Lehmann's and Ritz's bounds from two functions for a quartic single well

(a) A particle on the line has H = −d²/dx² + V with V = x⁴/5 + x/2 (ħ²/2m = 1). E₀ < E₁ < … are its levels. Enclose E₀ and E₁ with 2 × 2 matrices.
(b) As in (a), with V = x⁴/2 + x/2.

Bounds, including those on roots, are rounded outwards (lower ones down, upper ones up). Percentage gaps come from the rounded numbers as printed.

(a) The harmonic potential V₀ = x² + x/2 has levels eₙ = (2n + 1) − 1/16. Since
  V − V₀ + 5/4 = x⁴/5 − x² + 5/4 = (1/5)(x² − 5/2)² ≥ 0
min–max gives E₂ ≥ 79/16 − 5/4 = 59/16 > 11/3.

Put K = H − 11/3, and take χ₁ = φ = e^(−x²/2) and χ₂ = xφ. Then Kχ₁ = (x⁴/5 − x² + x/2 − 8/3)φ and Kχ₂ = (x⁵/5 − x³ + x²/2 − 2x/3)φ. Averaging over the normalized φ², x is Gaussian with mean 0 and variance 1/2, so ⟨x⟩ = 0, ⟨x²⟩ = 1/2, ⟨x³⟩ = 0, ⟨x⁴⟩ = 3/4, ⟨x⁵⟩ = 0, ⟨x⁶⟩ = 15/8, ⟨x⁷⟩ = 0, ⟨x⁸⟩ = 105/16, ⟨x⁹⟩ = 0 and ⟨x¹⁰⟩ = 945/32. Then
  A₁₁ = (χ₁, Kχ₁) = ⟨x⁴/5 − x² + x/2 − 8/3⟩ = 3/20 − 1/2 − 8/3 = −181/60
  A₁₂ = (χ₁, Kχ₂) = ⟨x⁵/5 − x³ + x²/2 − 2x/3⟩ = 1/4
  A₂₂ = (χ₂, Kχ₂) = ⟨x⁶/5 − x⁴ + x³/2 − 2x²/3⟩ = 3/8 − 3/4 − 1/3 = −17/24
  B₁₁ = (Kχ₁, Kχ₁) = ⟨x⁸/25 − 2x⁶/5 + x⁵/5 − x⁴/15 − x³ + 67x²/12 − 8x/3 + 64/9⟩ = 21/80 − 3/4 − 1/20 + 67/24 + 64/9 = 6743/720
  B₁₂ = (Kχ₁, Kχ₂) = ⟨x⁹/25 − 2x⁷/5 + x⁶/5 + x⁵/3 − x⁴ + 43x³/12 − 5x²/3 + 16x/9⟩ = 3/8 − 3/4 − 5/6 = −29/24
  B₂₂ = (Kχ₂, Kχ₂) = ⟨x¹⁰/25 − 2x⁸/5 + x⁷/5 + 11x⁶/15 − x⁵ + 19x⁴/12 − 2x³/3 + 4x²/9⟩ = 189/160 − 21/8 + 11/8 + 19/16 + 2/9 = 1931/1440
and the overlaps are S = [[1, 0], [0, 1/2]]. A is negative definite, with determinant 2987/1440.

Write E = 11/3 − s. Ritz's det(A + sS) = 0 is 720s² − 3192s + 2987 = 0, with roots of at least 3.091 and 1.342. Lehmann's det(B + sA) = 0 is 2150640s² − 10445592s + 11506933 = 0, with roots of at most 3.169 and 1.689. The latter is Ritz's method for 1/K on the vectors Kχ, and gives lower bounds on E₀ and E₁, since K has no third negative level.

So 0.497 ≤ E₀ ≤ 0.576 and 1.977 ≤ E₁ ≤ 2.325, gaps of 4.7% and 21% of the numerical spacing. The uncertified numerical values are 0.5256 and 2.2087.

(b) The harmonic potential V₀ = 16x²/9 + 16x/27 has levels eₙ = (4/3)(2n + 1) − 4/81. Since
  V − V₀ + 7/4 = x⁴/2 − 16x²/9 − 5x/54 + 7/4 = (1/2)(x² − 11/6)² + (1/18)(x − 5/6)² + 5/162 ≥ 0
min–max gives E₂ ≥ 536/81 − 7/4 = 1577/324 > 19/4.

Put K = H − 19/4, and take χ₁ = φ = e^(−3x²/4) and χ₂ = xφ. Then Kχ₁ = (x⁴/2 − 9x²/4 + x/2 − 13/4)φ and Kχ₂ = (x⁵/2 − 9x³/4 + x²/2 − x/4)φ. Averaging over the normalized φ², x is Gaussian with mean 0 and variance 1/3, so ⟨x⟩ = 0, ⟨x²⟩ = 1/3, ⟨x³⟩ = 0, ⟨x⁴⟩ = 1/3, ⟨x⁵⟩ = 0, ⟨x⁶⟩ = 5/9, ⟨x⁷⟩ = 0, ⟨x⁸⟩ = 35/27, ⟨x⁹⟩ = 0 and ⟨x¹⁰⟩ = 35/9. Then
  A₁₁ = (χ₁, Kχ₁) = ⟨x⁴/2 − 9x²/4 + x/2 − 13/4⟩ = 1/6 − 3/4 − 13/4 = −23/6
  A₁₂ = (χ₁, Kχ₂) = ⟨x⁵/2 − 9x³/4 + x²/2 − x/4⟩ = 1/6
  A₂₂ = (χ₂, Kχ₂) = ⟨x⁶/2 − 9x⁴/4 + x³/2 − x²/4⟩ = 5/18 − 3/4 − 1/12 = −5/9
  B₁₁ = (Kχ₁, Kχ₁) = ⟨x⁸/4 − 9x⁶/4 + x⁵/2 + 29x⁴/16 − 9x³/4 + 119x²/8 − 13x/4 + 169/16⟩ = 35/108 − 5/4 + 29/48 + 119/24 + 169/16 = 3283/216
  B₁₂ = (Kχ₁, Kχ₂) = ⟨x⁹/4 − 9x⁷/4 + x⁶/2 + 53x⁵/16 − 9x⁴/4 + 65x³/8 − 7x²/4 + 13x/16⟩ = 5/18 − 3/4 − 7/12 = −19/18
  B₂₂ = (Kχ₂, Kχ₂) = ⟨x¹⁰/4 − 9x⁸/4 + x⁷/2 + 77x⁶/16 − 9x⁵/4 + 11x⁴/8 − x³/4 + x²/16⟩ = 35/36 − 35/12 + 385/144 + 11/24 + 1/48 = 29/24
and the overlaps are S = [[1, 0], [0, 1/3]]. A is negative definite, with determinant 227/108.

Write E = 19/4 − s. Ritz's det(A + sS) = 0 is 36s² − 198s + 227 = 0, with roots of at least 3.871 and 1.628. Lehmann's det(B + sA) = 0 is 32688s² − 197884s + 268293 = 0, with roots of at most 4.004 and 2.051.

So 0.746 ≤ E₀ ≤ 0.879 and 2.699 ≤ E₁ ≤ 3.122, gaps of 6.0% and 19% of the numerical spacing. The uncertified numerical values are 0.7897 and 3.0091.